A one-dimensional cluster A₂BC with contact forces

The real line holds two bosons A of mass 2, one particle B of mass 4 and one particle C of mass 3. H = Σpᵢ²/2mᵢ + Σgᵢⱼδ(xᵢ − xⱼ) over six pairs (ħ = 1), where g(AA) = 2, g(AB) = −4, g(AC) = 0 and g(BC) = −1. Is A₂BC stable, and where is the bottom E of its spectrum?

Decimal bounds are rounded outwards (lower ones down, upper ones up). Percentages come from the printed bounds.

A pair of reduced mass μ has the cusp exp(−κ|x|), with κ = −μg: κ(AA) = −2 × 1 = −2, κ(AB) = 4 × 4/3 = 16/3, κ(AC) = 0 × 6/5 = 0 and κ(BC) = 1 × 12/7 = 12/7. So AB is bound at −½ × 16/3 × 4 = −32/3 and BC is bound at −½ × 12/7 × 1 = −6/7.

Hall–Post: the internal kinetic energy is the sum of the pairs' relative ones with weights (mᵢ + mⱼ)/11, and each weight divides that pair's energy. Dropping the AA repulsion leaves E ≥ −2 × (32/3)/(6/11) − (6/7)/(7/11) = −17842/441 ≥ −40.4581.

Barta: E is at least the least Hψ/ψ of any positive ψ. The product ψ of the six cusps cancels every δ, and decays in each gap at the rate a = Σκ of the pairs spanning it. With vᵢ = −∂ᵢ ln ψ/mᵢ, the six orderings up to reflection have
ordering | a | v | Hψ/ψ = −Σ½mv² | probability
AABC | 10/3, 32/3, 12/7 | −5/3, −11/3, 47/21, 4/7 | −25/9 − 121/9 − 4418/441 − 24/49 = −1684/63 | 0.1923
AACB | 10/3, 32/3, 260/21 | −5/3, −11/3, −4/7, 65/21 | −25/9 − 121/9 − 24/49 − 8450/441 = −2260/63 | 0.0266
ABAC | 10/3, 106/21, 12/7 | −5/3, −3/7, 5/3, 4/7 | −25/9 − 18/49 − 25/9 − 24/49 = −404/63 | 0.4064
ABCA | 10/3, 106/21, 10/3 | −5/3, −3/7, 4/7, 5/3 | −25/9 − 18/49 − 24/49 − 25/9 = −404/63 | 0.2090
ACAB | 10/3, 106/21, 260/21 | −5/3, −4/7, −11/3, 65/21 | −25/9 − 24/49 − 121/9 − 8450/441 = −2260/63 | 0.0563
BAAC | 260/21, 106/21, 12/7 | −65/21, 11/3, 5/3, 4/7 | −8450/441 − 121/9 − 25/9 − 24/49 = −2260/63 | 0.1094
The least value, in AACB, ACAB and BAAC, proves E ≥ −2260/63 ≥ −35.8731. The probabilities go as 1/Πa, and averaging with their unrounded values gives E ≤ −4364/273 ≤ −15.9853.

The v need not be a gradient. Squaring ∂ᵢ + mᵢvᵢ proves E ≥ −max Σ½mv² whenever the separation speeds of two neighbours, before and after their exchange, add up to at least −2g: −4 for AA, 8 for AB, 0 for AC and 2 for BC. The optimum rounds to this, with v reversed and negated in mirror images.
ordering | v | Σ½mv²
AABC | −1.27, −3.27, 1.72, 0.72 | 19.0002
AACB | −0.72, −2.72, −0.73, 2.27 | 19.02195
ABAC | −3.25, −0.34, 2.67, 0.85 | 19.00635
ABCA | −3.35, −0.22, 0.78, 2.6 | 18.9919
ACAB | −1.14, −0.59, −2.58, 2.29 | 18.96635
BAAC | −2.18, 2.91, 0.91, 0.36 | 18.9954
In ABAC, for instance, AB has 2.91 + 5.09 = 8 with BAAC, BA has 3.01 + 4.99 = 8 with AABC and AC has −1.82 + 1.82 = 0 with ABCA. Hence E ≥ −19.02195.

For an upper bound, let the rate in a gap depend freely on the two groups that it separates: a = 4.7 for A–ABC, 10.9 for B–A₂C, 2.1 for C–A₂B, 10.3 for A₂–BC and 6.1 for AB–AC.
ordering | probability, rounded to sum to 1 | v | Σ½mv² | contacts Σga
AABC | 0.2132 | −2.35, −2.8, 2.05, 0.7 | 22.50 | 9.4 − 41.2 − 2.1 = −33.9
AACB | 0.0411 | −2.35, −2.8, −0.2, 2.725 | 28.27 | 9.4 − 10.9 = −1.5
ABAC | 0.3601 | −2.35, −0.35, 2, 0.7 | 10.50 | −18.8 − 24.4 = −43.2
ABCA | 0.1609 | −2.35, −0.35, 7/15, 2.35 | 11.62 | −18.8 − 6.1 = −24.9
ACAB | 0.0694 | −2.35, −7/15, −2.4, 2.725 | 26.46 | −43.6
BAAC | 0.1553 | −2.725, 2.4, 2, 0.7 | 25.35 | −43.6 + 12.2 = −31.4
The unrounded entries give E ≤ −17.3713, and sums of 3, 8 and 24 such functions, with identical particles told apart and then symmetrized, give −17.6684, −17.8377 and −17.8834 (1.2 s).

Against E ≤ −17.8834, relative gaps are 126% for Hall–Post, 101% for Barta and 6.2% for the unrounded v, whose bound is −18.9978 (10 ms). Dropping the AA repulsion lowers that to −23.028.

The same bound on the fragments gives thresholds of at least −18.0000 for C + A₂B, at least −11.6530 for A + ABC, −32/3 for AB + AC, −6/7 for A₂ + BC and 0 for B + A₂C. The upper bound is not below the value for C + A₂B, so stability is left open.